Two spinless fermions on a ring with two barriers

Two spinless fermions (ħ = m = 1) move in the continuum on a ring of circumference 16, with −8 ≤ x ≤ 8, in the potential v(x) = 0.5χ[−1.5, −0.5] + χ[0.5, 1.5], where χ is 1 on its interval and 0 elsewhere. They have the Gaussian repulsion w(r) = exp(−r²) along the chord r = (16/π)|sin(πΔx/16)|. E is the lowest level without flux. What does a flux Φ of half a quantum do?

Bounds, including those on one-particle levels, are rounded outwards (lower ones down, upper ones up). Tabulated gaps come from the printed numbers.

The lowest one-particle levels are:
Φ | orbital | free wavenumber | energy to first order in v | certified at least
0 | 1 | 0 | 0 + 0.09375 | 0.02175
0 | 2, 3 | ±(1/8)π | 0.07711 + 0.09375 ± 0.06809 | 0.09181, 0.18812
0 | 4, 5 | ±(1/4)π | 0.30843 + 0.09375 ± 0.02813 | 0.36145, 0.45877
½ | 1, 2 | ±(1/16)π | 0.01928 + 0.09375 ± 0.08687 | 0.02302, 0.08588
½ | 3, 4 | ±(3/16)π | 0.17349 + 0.09375 ± 0.04343 | 0.20540, 0.31810
Dropping w gives E ≥ 0.02175 + 0.09181 = 0.11356.

A preliminary trial state gives E ≤ 0.12. Bazley's inequality w ≥ P[P(w + c)⁻¹P]⁻¹P − c holds for any projection P and shift c > 0. If P keeps the orbital products with energy under the cutoff 0.12 + c, all others stay at or above 0.12, and a finite matrix gives the bound. For the orbitals (1,2) alone, ⟨w⟩ ≈ 0.1220 − 0.1154 ≈ 0.0066 would become 1/19.40 − 0.05 ≈ 0.0015 at c = 0.05. The cutoff 0.17 keeps one state and gives 0.115. The best trial state's main configurations in the first eight orbitals have these uncertified weights.
orbitals | energy | in that matrix's lowest state | in the best trial state
(1,2) | 0.02175 + 0.09181 = 0.11356 | 1.0000 | 0.9971
(2,3) | 0.09181 + 0.18812 = 0.27993 | left out | 0.0018
(3,4) | 0.18812 + 0.36145 = 0.54957 | left out | 0.0004
all others | – | under 0.0005 | 0.0007

Rayleigh–Ritz gives upper bounds, and gaps are relative to w's effect, 0.00515.
c | cutoff | states | lower | upper | gap | time
0.05 | 0.17 | 1 | 0.1150 | 0.1202 | 101% | 20 ms
0.3 | 0.42 | 4 | 0.1171 | 0.1197 | 50% | 20 ms
1 | 1.12 | 17 | 0.11827 | 0.11917 | 17% | 20 ms
3 | 3.12 | 56 | 0.11866 | 0.11882 | 3.1% | 30 ms
10 | 10.12 | 194 | 0.1187078 | 0.1187116 | 0.074% | 60 ms
So 0.1187078 ≤ E ≤ 0.1187116. Even without w, the enclosures of the orbital energies would leave a gap of 2.5×10⁻⁶. The trial state has ⟨w⟩ ≈ 0.00401 and largest natural occupations 0.999, 0.999, 0.001, 0.001.

The same method encloses the other state.
state | bound without w | main orbitals and weight | lower | upper | minus E
lowest level at Φ = ½ | 0.10890 | (1,2), over 99% | 0.1140240 | 0.1140289 | [−0.0046876, −0.0046789]
The flux lowers the ground state by between 0.0046789 and 0.0046876.

Other repulsions give:
w | ground state at Φ = 0 | at Φ = ½ | shift
0.1 exp(−r²) | [0.11420, 0.11422] | [0.10954, 0.10955] | [−0.00468, −0.00465]
0.25 exp(−r²) | [0.11510, 0.11512] | [0.11043, 0.11045] | [−0.00469, −0.00465]
0.5 exp(−r²) | [0.11645, 0.11646] | [0.11177, 0.11179] | [−0.00469, −0.00466]
1.5 exp(−r²) | [0.12051, 0.12053] | [0.11583, 0.11584] | [−0.00470, −0.00467]